Extending a lower bound as orbitals are added: 6 electrons in 6 orbitals of AlB at 2.55 Å

AlB, with its nuclei 2.55 Å apart along z. We keep 6 electrons in 6 localized RHF/cc-pVDZ orbitals, and freeze the other 12. Filled in the mean field: 1 = s(B), 2 = s(Al), 3 = πx(Al–B). Empty: 4 = πx*(Al–B), 5 = pz(B), 6 = py(Al).

Let a_p and b_p remove an up and a down electron from orbital p, and E_pq = a_p†a_q + b_p†b_q. Then H = Σ h_pq E_pq + ½ Σ (pq|rs) (E_pq E_rs − δ_qr E_ps) is defined by these rounded integrals, with h_pq = h_qp and (pq|rs) = (qp|rs) = (rs|pq). Any others are set to zero. That can drop small repulsion integrals, apart from their mean field, which we add to h. With that and the rounding, this H is only a model of the active space. Energies are in millihartree.
h11 = −1970, h22 = −1605, h33 = −1563, h44 = −1427, h55 = −1713, h66 = −1319, h12 = −102, h15 = 128, h25 = 77, h34 = 160
(11|11) = 447, (11|22) = 205, (11|33) = 338, (11|44) = 284, (11|55) = 454, (11|66) = 191, (22|22) = 353, (22|33) = 226, (22|44) = 274, (22|55) = 204, (22|66) = 316, (33|33) = 300, (33|44) = 269, (33|55) = 330, (33|66) = 208, (44|44) = 282, (44|55) = 281, (44|66) = 245, (55|55) = 499, (55|66) = 188, (66|66) = 315
(12|12) = 9, (13|13) = 57, (14|14) = 33, (15|15) = 93, (16|16) = 2, (23|23) = 21, (24|24) = 45, (25|25) = 16, (26|26) = 68, (34|34) = 84, (35|35) = 15, (36|36) = 6, (45|45) = 12, (46|46) = 12, (56|56) = 3
(11|12) = 14, (11|15) = −19, (11|25) = −45, (11|34) = −111, (22|12) = 5, (22|15) = −36, (22|25) = 29, (22|34) = 54, (33|12) = 12, (33|15) = −23, (33|25) = −19, (33|34) = −57, (44|12) = 5, (44|15) = −19, (44|25) = 2, (44|34) = −10, (55|12) = 11, (55|15) = −3, (55|25) = −51, (55|34) = −110, (66|12) = 5, (66|15) = −31, (66|25) = 26, (66|34) = 44
(12|15) = −20, (12|25) = −3, (13|14) = −41, (13|23) = 8, (13|24) = 9, (13|35) = −4, (14|23) = −3, (14|24) = −7, (15|25) = −2, (15|34) = −11, (23|24) = 29, (23|45) = 9, (24|35) = 5, (24|45) = 9, (25|34) = 30, (26|56) = 14, (35|45) = −10, (36|46) = 8

We have numbered the empty orbitals roughly in order of falling occupation, from a preliminary diagonalization of the whole active space. We begin with orbitals 1 to 4, dropping every term of H that has another, and then bring back the others one at a time. H, E₀, the operators and the sums over orbitals always refer to the orbitals kept so far.

E₀ is the lowest energy of this finite-basis H for 6 electrons with total spin 0. ⟨H⟩ is linear in the moments γ_pq = ⟨E_pq⟩ and Γ(pq|rs) = ⟨E_pq E_rs⟩ − δ_qr γ_ps, the spin-free one- and two-electron reduced density matrices (RDMs). As H is real, we can take the state to be real, with γ_pq = γ_qp and Γ(pq|rs) = Γ(rs|pq) = Γ(qp|sr). Minimizing ⟨H⟩ over all values of the moments that meet a chosen set of necessary conditions is a semidefinite program, and gives a lower bound (the variational 2-RDM method, or bootstrap).

Our operators are the excitations E_pq, the triplet excitations M_pq = √6 b_p†a_q, the singlet pairs S_pq = b_q a_p + b_p a_q, the triplet pairs T_pq = √6 a_q a_p, the hole pairs S† and T†, and c_p = √2 a_p and c†. The square roots only clear fractions. Averaging a state over all directions of its spin leaves γ and Γ unchanged, so we always do so, for trial states too. Then γ and Γ determine the averages of our operators' products. Normal ordering gives
⟨M_pq†M_rs⟩ = 3δ_pr γ_qs − Γ(qp|rs) − 2Γ(qs|rp)
⟨S_pq†S_rs⟩ = Γ(pr|qs) + Γ(ps|qr)
For holes, add 2δ_pq w_rs + 2δ_rs w_pq − δ_ps w_rq − δ_rq w_ps to each Γ(pq|rs), where w = δ − γ.

The N-representability conditions that we impose are:
- Sum rules, two for the number of electrons and one for the total spin: Σ γ_pp = 6, Σ_r Γ(pq|rr) = 5γ_pq and Σ_r Γ(pr|rq) = −γ_pq.
- Box bounds: 0 ≤ γ_pp ≤ 2, 0 ≤ Γ(pp|qq) ≤ 4, and any other γ is within ±1 and Γ within ±2.
- ⟨A†A⟩ ≥ 0 for each single operator A above.
- The square O†O has ⟨O†O⟩ ≥ 0 for every real combination O of the operators in a chosen basis, so that their moment matrix ⟨A†B⟩ is positive semidefinite. It has a block for each type of operator, and the constant 1 counts as type E. Complete blocks give the P (S, T), Q (S†, T†) and G (E, M) conditions. With only two holes, as at the start, Q alone would already be exact.

This H is small enough to diagonalize, so we do that first. To make a trial state, we take the main kets of the exact lowest state, and optimize and round their amplitudes. This trial state, which we don't normalize, gives an upper bound. In its kets, pq creates the singlet pair a_p†b_q† + a_q†b_p†, and pp creates a_p†b_p†.
ψ = 100|11 22 33⟩ − 34|11 22 44⟩ + 7|11 22 34⟩ − 6|11 33 44⟩ − 3|12 33 44⟩ − 3|22 33 44⟩
Its energy is U ≈ −6306.097, and its correlation energy, counted from its first ket, is 32. The orbitals hold 2.00, 1.99, 1.79 and 0.22 electrons. By the gap we mean U minus the lower bound, and by a gain or loss a rise or fall of the lower bound. We also solve with complete blocks beforehand, and use that bound and E₀ to judge our progress and decide when to stop.

We start with these operators in the basis:
Complete blocks: E, S, S†
The bound is then −6306.316.

At each step we look for single operators or small groups that would rule out the current minimizer, and shortlist them, mainly by cheap estimates that use ψ. We try each candidate by solving again, and keep the one that raises the bound most per operator. Those that we show or work through are picked afterwards: the winner, and a sample that favours large gains and violations. Choices are made before rounding, and ties or very near ties are broken arbitrarily. Gains, losses and computed bounds follow from the rounded gaps, so a very small gain or loss shows as zero. Moments, matrix entries, weights and other diagnostics are each rounded from unrounded values, so they can disagree in the last digits, or show as zero when small. Numbers are computed in floating point unless they are called proved. Proved bounds are rounded outwards, and the windows between them come from the printed numbers, as do percentages. By the minimizer we mean the optimal moments, taken near their analytic centre if they aren't unique.

We add nothing here, and accept this gap against the 0.013 that complete blocks would leave. We try removing each operator in turn, and drop 11 that add little. We keep these, with a gap of 0.219:
Complete blocks: S†
Block E: all but E11

The sum-of-squares certificate for the conditions that we chose, rounded to rational numbers and verified in exact arithmetic, proves E₀ ≥ −6306.316.

With the trial state, we have proved −6306.316 ≤ E₀ ≤ −6306.096, a window of 0.220, or 0.69% of ψ's correlation energy. Our earlier diagonalization gave E₀ ≈ −6306.110, so the lower bound is off by 0.206 and the upper by 0.014.

Now bring back orbital 5, pz(B). That can lower E₀, so the last lower bound need not hold.

As before, we first diagonalize H, solve with complete blocks, and make a trial state:
ψ = 100|11 22 33⟩ − 32|11 22 44⟩ − 15|22 33 55⟩ + 9|11 22 34⟩ − 7|11 25 34⟩ − 6|11 33 44⟩ + 5|22 44 55⟩ − 4|11 25 33⟩ − 3|11 24 35⟩ − 3|12 33 44⟩ − 3|22 33 44⟩ − 2|11 22 55⟩ − 2|11 33 55⟩ + 2|15 22 33⟩ + 2|15 22 34⟩ − |11 34 55⟩ − |12 33 55⟩ − |22 34 55⟩
Its energy is U ≈ −6325.400, and its correlation energy, counted from its first ket, is 51. The orbitals hold 1.95, 1.98, 1.79, 0.22 and 0.06 electrons.

With the basis that we have, the bound is −8070.

The dual solution is a certificate: it writes ⟨H⟩ as the bound plus nonnegative terms, such as weighted squares. A term's slack is its value in ψ, so the slacks add up to the gap and show where the bound, or ψ, falls short. In a tight certificate, an operator's square can therefore have a large weight only if the operator nearly annihilates ψ. A certificate's split into squares isn't unique, so squares that we quote in different places can come from different splits.

No operator in the basis acts on the new orbital yet. So for as long as box bounds account for over 30% of the gap, we try whole classes of operators that do, and keep the class that gains most per operator if it closes at least a fifth of the gap. The gap is 1745.
Terms with most slack, taking at most one from each block: 89(2 + Γ(22|25)) has 170; 93(2 + Γ(15|15)) has 159.
The off-diagonal moments that lower the minimizer's energy most, relative to ψ, are γ15 = −1 (0.03 in ψ; coefficient 256 in ⟨H⟩, counting every term with this moment), Γ(25|55) = 2 (0.00 in ψ; coefficient −102 in ⟨H⟩), Γ(11|25) = 2 (−0.16 in ψ; coefficient −90 in ⟨H⟩) and Γ(15|15) = −2 (−0.29 in ψ; coefficient 93 in ⟨H⟩).
add | gain
E15, E25, E35, E45 | 1329
E15, E25, E35, E45, E51, E52, E53, E54, E55 | 1710
E51, E52, E53, E54 | 1144
M15, M25, M35, M45 | 0
M15, M25, M35, M45, M51, M52, M53, M54, M55 | 527
M51, M52, M53, M54 | 0
S15, S25, S35, S45, S55 | 222
S15†, S25†, S35†, S45†, S55† | 1300
T15, T25, T35, T45 | 0
T15†, T25†, T35†, T45† | 0
We keep E15, E25, E35 and E45.

The gap is 416.
Terms with most slack: 93(2 + Γ(15|15)) has 159; 32(2 + Γ(15|55)) has 64; 20(2 − Γ(35|45)) has 40.
Off the diagonal, the energy is lowered most by Γ(25|55) = 2 (0.00 in ψ; coefficient −102 in ⟨H⟩), Γ(15|15) = −2 (−0.29 in ψ; coefficient 93 in ⟨H⟩) and Γ(11|15) = 1.99 (0.04 in ψ; coefficient −38 in ⟨H⟩).
add | gain
E51, E52, E53, E54 | 315
E51, E52, E53, E54, E55 | 381
M15, M25, M35, M45 | 0
M15, M25, M35, M45, M51, M52, M53, M54, M55 | 356
M51, M52, M53, M54 | 0
S15, S25, S35, S45, S55 | 74
S15†, S25†, S35†, S45†, S55† | 393
T15, T25, T35, T45 | 0
T15†, T25†, T35†, T45† | 0
We keep E51, E52, E53 and E54.

The gap is 100.9.
Slack in each block or other part of the certificate, leaving out any that rounds to zero: box bounds 64, single operators 2, E 29, S† 6.
Terms with most slack: 28(2 + Γ(15|55)) has 56.
Off the diagonal, the energy is lowered most by Γ(11|15) = 2 (0.04 in ψ; coefficient −38 in ⟨H⟩), Γ(15|15) = −0.54 (−0.29 in ψ; coefficient 93 in ⟨H⟩), Γ(25|55) = 0.24 (0.00 in ψ; coefficient −102 in ⟨H⟩) and Γ(11|34) = 0.29 (0.23 in ψ; coefficient −222 in ⟨H⟩).
add | gain
E55 | 66.3
M15, M25, M35, M45 | 0.0
M15, M25, M35, M45, M51, M52, M53, M54, M55 | 71.6
M51, M52, M53, M54 | 0.0
S15, S25, S35, S45, S55 | 64.3
S15†, S25†, S35†, S45†, S55† | 90.1
T15, T25, T35, T45 | 0.0
T15†, T25†, T35†, T45† | 0.2
We keep E55, which counts the electrons in pz(B).

If a square averages to −v at the minimizer, forcing it up to zero should raise the bound by about kv²/2, where k is its stiffness. A new operator often gains more than that, since it allows other squares too. One extra solve gives the stiffness of every square: 1/k = gᵀ(∇²Φ)⁻¹g, where g is the gradient of that average with respect to the independent moments, and Φ = −μ Σ log det is the interior-point solver's barrier, summed over the blocks and scalar inequalities, at the central path's point with μ = gap/200.

Step 1. The gap is 34.6. We try 22 candidates, and show 10.
Slack by part: box bounds 0.5, single operators 1.5, E 26.1, S† 6.5.
Terms with most slack: the square of E15 − 0.63 E22 − 0.45 E34 + 1.68 + … with weight 105 has 8; the square of S11† + 0.41 S33† − 0.38 S34† + 0.31 S22† + … with weight 32 has 5.
(a) The minimizer has Γ(11|55) = 0.44 (0.04 in ψ), Γ(15|15) = −0.54 (−0.29 in ψ; coefficient 93 in ⟨H⟩), γ11 = 1.90, γ55 = 0.29 and Γ(15|51) = −0.12. For O = M15 − 0.3 M51,
⟨O†O⟩ = [3γ55 − 2Γ(11|55) − Γ(15|51)] + 0.09[3γ11 − 2Γ(11|55) − Γ(15|51)] + 1.8Γ(15|15) = 0.11 + 0.44 − 0.97 = −0.42, against 0.14 in ψ.
Adding M15 and M51 would give the enlarged matrix the lowest eigenvalue −0.38, whose eigenvector's square has stiffness 27, which suggests a gain of 1.9. They gain 2.9.
(b) The minimizer has Γ(35|35) = −0.66 (−0.04 in ψ; coefficient 15 in ⟨H⟩), Γ(33|33) = 1.49, Γ(34|34) = −0.55, Γ(44|44) = 0.08, Γ(45|45) = −0.08 and Γ(55|55) = 0. For O = S55 + 0.8 S44 + 0.6 S33,
⟨O†O⟩ = 2Γ(55|55) + 1.28Γ(44|44) + 0.72Γ(33|33) + 3.2Γ(45|45) + 2.4Γ(35|35) + 1.92Γ(34|34) = 0.00 + 0.10 + 1.07 − 0.26 − 1.58 − 1.06 = −1.73, against 0.51 in ψ.
Adding S33, S44 and S55 would give eigenvalue −0.87 and stiffness 5.1, so we expect 1.9. They gain 3.3.
(c) The minimizer has γ33 = 1.64, Γ(11|11) = 1.87 and Γ(13|13) = 0.03. For O = S11† + 0.9 S33† + 0.7 S55†,
⟨O†O⟩ = [4 − 4γ11 + 2Γ(11|11)] + 0.81[4 − 4γ33 + 2Γ(33|33)] + 0.49[4 − 4γ55 + 2Γ(55|55)] + 3.6Γ(13|13) + 2.8Γ(15|15) + 2.52Γ(35|35) = 0.14 + 0.34 + 1.39 + 0.11 − 1.51 − 1.66 = −1.19, against 1.4 in ψ.
Adding S55† would give eigenvalue −0.80 and stiffness 13, so we expect 4.2. It gains 19.9.
Gains from other candidates: M35 and M53 → 0.4; S11, S33 and S55 → 5.6; S11 and S55 → 3.3; S33 and S55 → 2.4; S45† → 1.2; T15† and T25† → 0.8; T24†, T35† and T45† → 0.4.
We keep S55†, which puts a singlet pair into pz(B). To see why S11† and S55† go together, note that S11†|22 33 55⟩ = S55†|11 22 33⟩. These kets have amplitudes −15 and 100 in ψ, so they cancel in S11† + 0.15 S55†. Its square averages to 0.0037 in ψ, against 0.089 for S11† alone. The new certificate has S55† in the square of S11† − 0.21 S34† + 0.2 S33† + 0.2 S55† + …, with weight 83, and its cross terms with S55† supply 65 of the coefficient 93 of Γ(15|15) in ⟨H⟩.

Step 2. The gap is 14.66. We try 22 candidates, and show 10.
Slack by part: single operators 1.1, E 11.3, S† 2.3.
Terms with most slack: the square of E22 + 0.8 E44 + 0.74 E34 − 2.98 + … with weight 118 has 5.5; the square of S11† + 0.26 S33† + 0.25 S22† + 0.2 S55† + … with weight 72 has 1.2.
(a) The minimizer has Γ(22|33) = 3.43 (3.55 in ψ) and Γ(24|35) = −0.14 (0.02 in ψ; coefficient 10 in ⟨H⟩). For A = S23† and B = S45†,
⟨A†A⟩ = 2 − γ22 − γ33 + Γ(22|33) + Γ(23|32) = 0.02
⟨A†B⟩ = Γ(24|35) + Γ(25|34) = −0.47, ⟨B†B⟩ = 2 − γ44 − γ55 + Γ(44|55) + Γ(45|54) = 1.82
So O = A + 0.2B has ⟨O†O⟩ = −0.10, against 0.019 in ψ.
Adding S45† would give eigenvalue −0.11 and stiffness 170, so we expect 1.0. It gains 1.57.
(b) The minimizer has γ11 = 1.937 (1.952 in ψ) and γ12 = 0.037 (0.013 in ψ; coefficient −204 in ⟨H⟩). For A = M11 and B = M12,
⟨A†A⟩ = 3γ11 − 3Γ(11|11) = 0
⟨A†B⟩ = 3γ12 − 3Γ(11|12) = 0.038, ⟨B†B⟩ = 3γ22 − 2Γ(11|22) − Γ(12|21) = 0.13
So O = A − 0.3B has ⟨O†O⟩ = −0.011, against 0.016 in ψ.
Adding M11 and M12 would give eigenvalue −0.010 and stiffness 1400, so we expect 0.07. They gain 0.22.
Gains from other candidates: M11 and M15 → 0.21; M25, M34 and M43 → 1.71; M34 and M43 → 0.55; S12, S33 and S44 → 0.42; S33 and S44 → 0.33; T15† and T25† → 0.82; T15†, T25† and T34† → 1.01; T15† and T34† → 0.20.
We keep S45†, which puts a singlet pair into πx*(Al–B) and pz(B). Note that S23†|11 25 34⟩ = S45†|11 22 33⟩ and S23†|11 24 35⟩ = S45†|11 22 33⟩. In ψ, |11 25 34⟩, |11 24 35⟩ and |11 22 33⟩ have amplitudes −7, −3 and 100, so they cancel in S23† + 0.1 S45†. Its square averages to 0.00066 in ψ, against 0.017 for S23† alone. The new certificate has S45† in the square of S23† + 0.6 S24† − 0.24 S13† + 0.15 S45† + …, with weight 25, and its cross terms with S45† supply 7.7 of the coefficient 10 of Γ(24|35) in ⟨H⟩.

Step 3. The gap is 13.09. We try 22 candidates, and show 9.
Off the diagonal, the energy is lowered most by Γ(22|34) = 0.17 (0.22 in ψ; coefficient 108 in ⟨H⟩), Γ(15|51) = −0.07 (−0.02 in ψ; coefficient 93 in ⟨H⟩), Γ(25|34) = −0.27 (−0.19 in ψ; coefficient 60 in ⟨H⟩) and γ12 = 0.036 (0.013 in ψ; coefficient −204 in ⟨H⟩).
add | lowest eigenvector of the enlarged matrix | eigenvalue −v | eigenvector's square in ψ | k | kv²/2 | gain
M11, M15 | M11 + 0.3 M15 | −0.016 | 0.011 | 500 | 0.06 | 0.20
M11, M21 | 0.9 M11 + 0.4 M21 | −0.033 | 0.0019 | 940 | 0.51 | 1.14
M25, M34, M43 | 0.9 M34 − 0.3 M43 + 0.3 M25 | −0.15 | 0.011 | 52 | 0.59 | 0.77
S33, S44 | S44 + 0.3 S33 | −0.19 | 0.023 | 31 | 0.56 | 0.53
S25† | 0.7 S25† + 0.5 S22† + 0.4 S33† + 0.3 S34† + … | −0.10 | 0.008 | 230 | 1.2 | 1.75
S35† | 0.8 S13† − 0.6 S35† + 0.2 S24† − 0.2 S23† + … | −0.074 | 0.059 | 100 | 0.27 | 0.68
T15†, T25† | 0.7 T15† + 0.7 T25† | −0.037 | 0.0046 | 690 | 0.47 | 0.91
T24†, T35†, T45† | 0.9 T24† + 0.4 T35† + 0.07 T45† | −0.038 | 0.017 | 520 | 0.38 | 0.41
T25†, T34† | 0.9 T25† + 0.3 T34† | −0.017 | 0.018 | 420 | 0.06 | 0.14
We keep S25†, which puts a singlet pair into s(Al) and pz(B). Since S25† puts an electron into the nearly full s(Al), it nearly annihilates ψ, and its square averages to only 0.034 there. The new certificate has S25† in the square of S22† − 0.52 S11† + 0.41 S25† + 0.32 S34† + …, with weight 36, and its cross terms with S25† supply all of the coefficient 58 of Γ(22|25) in ⟨H⟩.

Step 4. The gap is 11.34. We try 22 candidates, and show 6.
add | eigenvector | −v | in ψ | k | kv²/2 | gain
M11, M21 | 0.9 M11 + 0.4 M21 | −0.025 | 0.0020 | 1100 | 0.34 | 0.69
M34, M43, M52 | M34 − 0.3 M43 − 0.05 M52 | −0.077 | 0.0074 | 59 | 0.17 | 0.23
S12, S33, S44 | S44 + 0.3 S33 − 0.1 S12 | −0.11 | 0.024 | 36 | 0.22 | 0.31
S33, S44, S55 | 0.8 S44 + 0.5 S55 + 0.3 S33 | −0.17 | 0.054 | 8.6 | 0.12 | 0.24
S35† | 0.7 S13† − 0.5 S35† + 0.4 S24† − 0.2 S14† + … | −0.049 | 0.043 | 200 | 0.24 | 0.64
T15†, T25† | 0.7 T15† + 0.7 T25† | −0.027 | 0.0046 | 950 | 0.35 | 0.55
We keep S35†, which puts a singlet pair into πx(Al–B) and pz(B). The new certificate has S35† in the square of S13† + 0.95 S24† + 0.43 S23† − 0.26 S35† + …, with weight 20, and its cross terms with S35† supply −10 of the coefficient −46 of Γ(15|33) in ⟨H⟩.

In tables, O combines the new operators, and perhaps some already in the basis, so that its square has a negative average at the minimizer.

Steps 5 to 10, showing only what we keep:
step | gap | add | O | ⟨O†O⟩ | in ψ | gain
5 | 10.70 | S15† | S15† − 0.5 S12† − 0.3 S11† − 0.3 S34† | −0.028 | 0.0056 | 0.46
6 | 10.24 | M11, M21 | M11 + 0.5 M21 | −0.026 | 0.0026 | 0.70
7 | 9.54 | M12 | M11 − 0.3 M12 | −0.016 | 0.016 | 0.43
8 | 9.11 | M34, M43 | M34 − 0.3 M43 | −0.061 | 0.0093 | 0.73
9 | 8.38 | M15 | M11 + 0.7 M34 + 0.5 M15 − 0.22 M43 | −0.012 | 0.029 | 0.19
10 | 8.19 | M25 | M25 + M34 − 0.4 M43 + 0.3 M15 | −0.022 | 0.038 | 0.16

Step 11. The gap is 8.03. We try 28 candidates, and show 6.
Terms with most slack: the square of E22 + 0.99 E34 + 0.94 E44 − 3.18 + … with weight 74 has 3.4; the square of S11† + 0.33 S22† + 0.33 S33† − 0.22 S34† + … with weight 59 has 0.8.
Gains from some candidates: M14 and M45 → 0.15; M22 → 0.13; S15, S33 and S44 → 0.26; S33, S44 and S55 → 0.17; T12†, T25† and T34† → 0.16; T23† and T24† → 0.01.
A larger group can help where its members can't. So when progress is slow, we may also add many of a block's operators at once, and repeatedly drop those that the certificate needs least. Of the groups along the way that are small enough for one step (never over 14) and keep over 15% of the gain that the pruning starts with, we take the one that gains most per operator. Blocks that are hardly violated or lack fewer than four operators are left out. A dash means that the operators added gain too little to be worth pruning, or that pruning left no such group.
block | lowest eigenvalue if complete | missing operators | gain from all | group left by pruning | its gain | per operator
M | −0.13 | 18 | 1.72 | M14, M22, M23, M24, M31, M32, M33, M35, M41, M42, M44, M45, M54, M55 | 1.31 | 0.094
S | −0.21 | 15 | 1.07 | S11, S12, S15, S22, S25, S33, S34, S44, S55 | 1.07 | 0.12
T† | −0.052 | 10 | 1.62 | T23†, T24†, T35†, T45† | 1.36 | 0.34
We keep T23†, T24†, T35† and T45†.

With 25 operators added, the gap is 6.67. We stop here, and accept this gap against the 4.31 that complete blocks would leave. We try removing each operator in turn, and drop E12 and E21, which add little. The gap is then 6.71.

The sum-of-squares certificate for the conditions that we chose, rounded to rational numbers and verified in exact arithmetic, proves E₀ ≥ −6332.12.

With the trial state, we have proved −6332.12 ≤ E₀ ≤ −6325.39, a window of 6.73, or 13% of ψ's correlation energy. Our earlier diagonalization gave E₀ ≈ −6325.95, so the lower bound is off by 6.17 and the upper by 0.56.

Now bring back orbital 6, py(Al).

As before, we first diagonalize H, solve with complete blocks, and make a trial state:
ψ = 50|11 22 33⟩ − 16|11 22 44⟩ − 7|11 33 66⟩ − 7|22 33 55⟩ + 4|11 22 34⟩ − 3|11 25 34⟩ − 3|11 33 44⟩ + 2|11 44 66⟩ + 2|22 44 55⟩ − |11 24 35⟩ − |11 25 33⟩ − |12 33 44⟩ + |15 22 34⟩ − |22 33 44⟩
Its energy is U ≈ −6332.875, and its correlation energy, counted from its first ket, is 59. The orbitals hold 1.96, 1.95, 1.80, 0.21, 0.05 and 0.04 electrons, each rounded separately.

With the basis that we have, the bound is −7259.

The gap is 926.
Slack by part: box bounds 709, single operators 8, E 170, M 8, S† 24, T† 7.
Off the diagonal, the energy is lowered most by Γ(11|34) = 2 (0.19 in ψ; coefficient −222 in ⟨H⟩), Γ(34|66) = −2 (0.00 in ψ; coefficient 88 in ⟨H⟩), Γ(11|25) = 1.77 (−0.10 in ψ; coefficient −90 in ⟨H⟩) and Γ(26|26) = −2 (−0.26 in ψ; coefficient 68 in ⟨H⟩).
add | gain
E16, E26, E36, E46, E56 | 6
E16, E26, E36, E46, E56, E61, E62, E63, E64, E65, E66 | 882
E61, E62, E63, E64, E65 | 2
M16, M26, M36, M46, M56 | 131
M16, M26, M36, M46, M56, M61, M62, M63, M64, M65, M66 | 399
M61, M62, M63, M64, M65 | 90
S16, S26, S36, S46, S56, S66 | 56
S16†, S26†, S36†, S46†, S56†, S66† | 306
T16, T26, T36, T46, T56 | 122
T16†, T26†, T36†, T46†, T56† | 92
We keep E16, E26, E36, E46, E56, E61, E62, E63, E64, E65 and E66.

Step 1. The gap is 43.8. We try 17 candidates, and show 10.
Terms with most slack: the square of E26 + 0.35 E62 + 0.14 E65 + 0.04 E56 + … with weight 98 has 9; the square of S11† + 0.32 S22† + 0.26 S55† + 0.23 S33† + … with weight 52 has 5.
(a) The minimizer has γ22 = 1.849 (1.95 in ψ), γ12 = 0.065 (0.01 in ψ; coefficient −204 in ⟨H⟩), γ11 = 1.889 (1.96 in ψ), Γ(11|11) = 1.870, Γ(11|12) = 0.038, Γ(11|22) = 3.621, Γ(12|21) = −1.849, Γ(12|22) = 0.040 and Γ(22|22) = 1.788. For O = M11 − 0.8 M12 − 0.7 M22,
⟨O†O⟩ = [3γ11 − 3Γ(11|11)] + 0.64[3γ22 − 2Γ(11|22) − Γ(12|21)] + 0.49[3γ22 − 3Γ(22|22)] − 1.6[3γ12 − 3Γ(11|12)] + 1.4[Γ(11|22) + 2Γ(12|21)] − 3.36Γ(12|22) = 0.057 + 0.099 + 0.090 − 0.130 − 0.108 − 0.134 = −0.126, against 0.081 in ψ.
Adding M22 would give eigenvalue −0.068 and stiffness 220, so we expect 0.5. It gains 1.6.
(b) The minimizer has Γ(36|36) = −0.84 (0.00 in ψ; coefficient 6 in ⟨H⟩), Γ(16|16) = −0.59 (0.00 in ψ; coefficient 2 in ⟨H⟩), Γ(33|33) = 1.22 (1.78 in ψ), γ33 = 1.53, γ66 = 0.35, Γ(13|13) = 0.03 and Γ(66|66) = 0. For O = S33† + 0.8 S11† + 0.7 S66†,
⟨O†O⟩ = [4 − 4γ33 + 2Γ(33|33)] + 0.64[4 − 4γ11 + 2Γ(11|11)] + 0.49[4 − 4γ66 + 2Γ(66|66)] + 3.2Γ(13|13) + 2.8Γ(36|36) + 2.24Γ(16|16) = 0.32 + 0.12 + 1.27 + 0.10 − 2.35 − 1.32 = −1.86, against 2.4 in ψ.
Adding S66† would give eigenvalue −1.4 and stiffness 2.5, so we expect 2.5. It gains 12.0.
Gains from other candidates: E12 → 1.9; E21 → 0.6; M52 → 0.5; M55 → 0.3; S11, S33 and S66 → 2.4; S11 and S55 → 0.9; S22 and S66 → 3.6; T16† and T26† → 1.1.
We keep S66†, which puts a singlet pair into py(Al). Note that S22†|11 33 66⟩ = S66†|11 22 33⟩. These kets have amplitudes −7 and 50 in ψ, so they cancel in S22† + 0.14 S66†. Its square averages to 0.016 in ψ, against 0.084 for S22† alone. The new certificate has S66† in the square of S22† + 0.26 S66† + 0.25 S34† + 0.18 S44† + …, with weight 41, and its cross terms with S66† supply 43 of the coefficient 68 of Γ(26|26) in ⟨H⟩.

With 12 operators added, the gap is 31.8. We stop here, and accept this gap against the 18.62 that complete blocks would leave. We try removing each operator in turn, and drop 9 that add little. We keep these, with a gap of 33.1:
Block E: all but E11, E12, E16, E21, E56, E61 and E63
Block M: M11, M12, M15, M21, M25, M34, M43
Block S†: all but S16†, S26†, S36†, S45†, S46† and S56†

The sum-of-squares certificate for the conditions that we chose, rounded to rational numbers and verified in exact arithmetic, proves E₀ ≥ −6366.0. These are some of its main squares:
weight | operator | slack
110 | E66 + 0.96 E22 + 0.8 E34 − 2.49 + … | 5.9
94 | S11† + 0.23 S55† − 0.21 S34† + 0.15 S33† + … | 3.8
44 | E26 + 0.31 E65 + 0.26 E62 | 1.4
41 | S22† + 0.28 S34† + 0.28 S66† + 0.18 S44† + … | 4.7
3.0 | M34 − 0.31 M43 + 0.17 M15 − 0.15 M21 + … | 0.03
Note that S11†|22 33 55⟩ = S55†|11 22 33⟩. These kets have amplitudes −7 and 50 in ψ, so they cancel in S11† + 0.14 S55†. Its square averages to 0.0040 in ψ, against 0.073 for S11† alone.

With the trial state, we have proved −6366.0 ≤ E₀ ≤ −6332.8, a window of 33.2, or 56% of ψ's correlation energy. Our earlier diagonalization gave E₀ ≈ −6335.5, so the lower bound is off by 30.5 and the upper by 2.7.

Here is a summary, with the gaps that complete blocks would leave, alone and with the T1 and T2 conditions (⟨O†O + OO†⟩ ≥ 0 for every cubic O):
orbitals | operators kept | gap | with P, Q and G | with T1 and T2 too
4 | 26 | 0.219 | 0.013 | 0.013
5 | 49 | 6.71 | 4.31 | 0.686
6 | 52 | 33.1 | 18.62 | 3.37